Exact dimer ground states of a spin-(½, ½, 5/2) chain with one dimer and a lone spin per cell

Each cell n ∈ ℤ has spins aₙ, bₙ and cₙ of lengths ½, ½ and 5/2 (ħ = 1), in that order. With Tₙ = aₙ + bₙ,

H = D + λV, D = Σₙ 0.5 Tₙ², V = Σₙ [bₙ·Tₙ₊₁ + cₙ·Tₙ₊₁ + 2 aₙ₊₁·Tₙ + bₙ₊₁·Tₙ].

Singlets on these dimers have energy 0. Bracket the range −λ₋ ≤ λ ≤ λ₊ in which no state is lower.

Bounds are rounded outwards (lower ones down, upper ones up), but values after ≈ are rounded to the nearest. Percentages come from the printed bounds.

If C is a spin, or a sum of spins, outside a dimer of total spin T, and has length at most ℓ, then −r T²/2 ≤ C·T ≤ ℓ T²/2, with r = 1 for ℓ = ½ and ℓ + 1 otherwise, the triplet being the worst case. H ≥ 0 as long as each dimer's term in D pays for its terms in λV.

For λ > 0, the terms of V, grouped by dimer, obey (bₙ₋₁ + cₙ₋₁ + aₙ₊₁ + bₙ₊₁)·Tₙ + aₙ₊₁·Tₙ ≥ −(5 + 1) Tₙ²/2, so λ₊ ≥ 1/6.

Any state with ⟨λV⟩ < 0 wins once |λ| > ⟨D⟩/|⟨V⟩|. Trial states that gained little or nothing are left out. As a product state that repeats every two cells, couple b₁ + c₁ (spin 3) with a₂ to total spin 5/2, pointing down, so that ⟨b₁·a₂⟩ = −1/3, ⟨c₁·a₂⟩ = −5/3, ⟨bᶻ₁⟩ = −10/21, ⟨cᶻ₁⟩ = −50/21 and ⟨aᶻ₂⟩ = 5/14; likewise b₂ + c₂ with a₃, pointing up. Per cell this has ⟨D⟩ = 541/588 and ⟨V⟩ = −4127/882, so λ₊ ≤ 1623/8254 ≈ 0.1966. Matrix-product states of bond dimension χ give λ₊ ≤ 0.9843/5.3098 ≤ 0.1854 (χ = 4), 0.9763/5.2959 ≤ 0.1844 (χ = 8) and 0.9733/5.2894 ≤ 0.1841 (χ = 16). Sharing each term among its copies in a cluster, equally or optimally, gives these lower bounds on λ₊:

best cluster tried of each length | equal shares | optimized | short of 0.1841 by | time
a₁…b₂ | 0.136 | 0.164 | 11% | 0.02 s
c₁…b₃ | 0.164 | 0.164 | 11% | 0.04 s
b₁…b₃ | 0.1699 | 0.1750 | 4.9% | 0.09 s
a₁…b₃ | 0.144 | 0.1786 | 3.0% | 0.2 s
c₁…b₄ | 0.1741 | 0.1787 | 2.9% | 4 s

So 0.1787 ≤ λ₊ ≤ 0.1841. The lower bound comes from the row c₁…b₄, and the upper from the state with χ = 16, by separate certificates that are not printed.

For λ < 0, the terms of −V, grouped by dimer, obey −(bₙ₋₁ + cₙ₋₁ + aₙ₊₁ + bₙ₊₁)·Tₙ − aₙ₊₁·Tₙ ≥ −(4 + 1/2) Tₙ²/2, so λ₋ ≥ 2/9.

As a product state that repeats every cell, point a₁, b₁, c₁ up. Per cell this has ⟨D⟩ = 1 and ⟨V⟩ = 9/2, so λ₋ ≤ 2/9 ≈ 0.2222. So λ₋ = 2/9 exactly.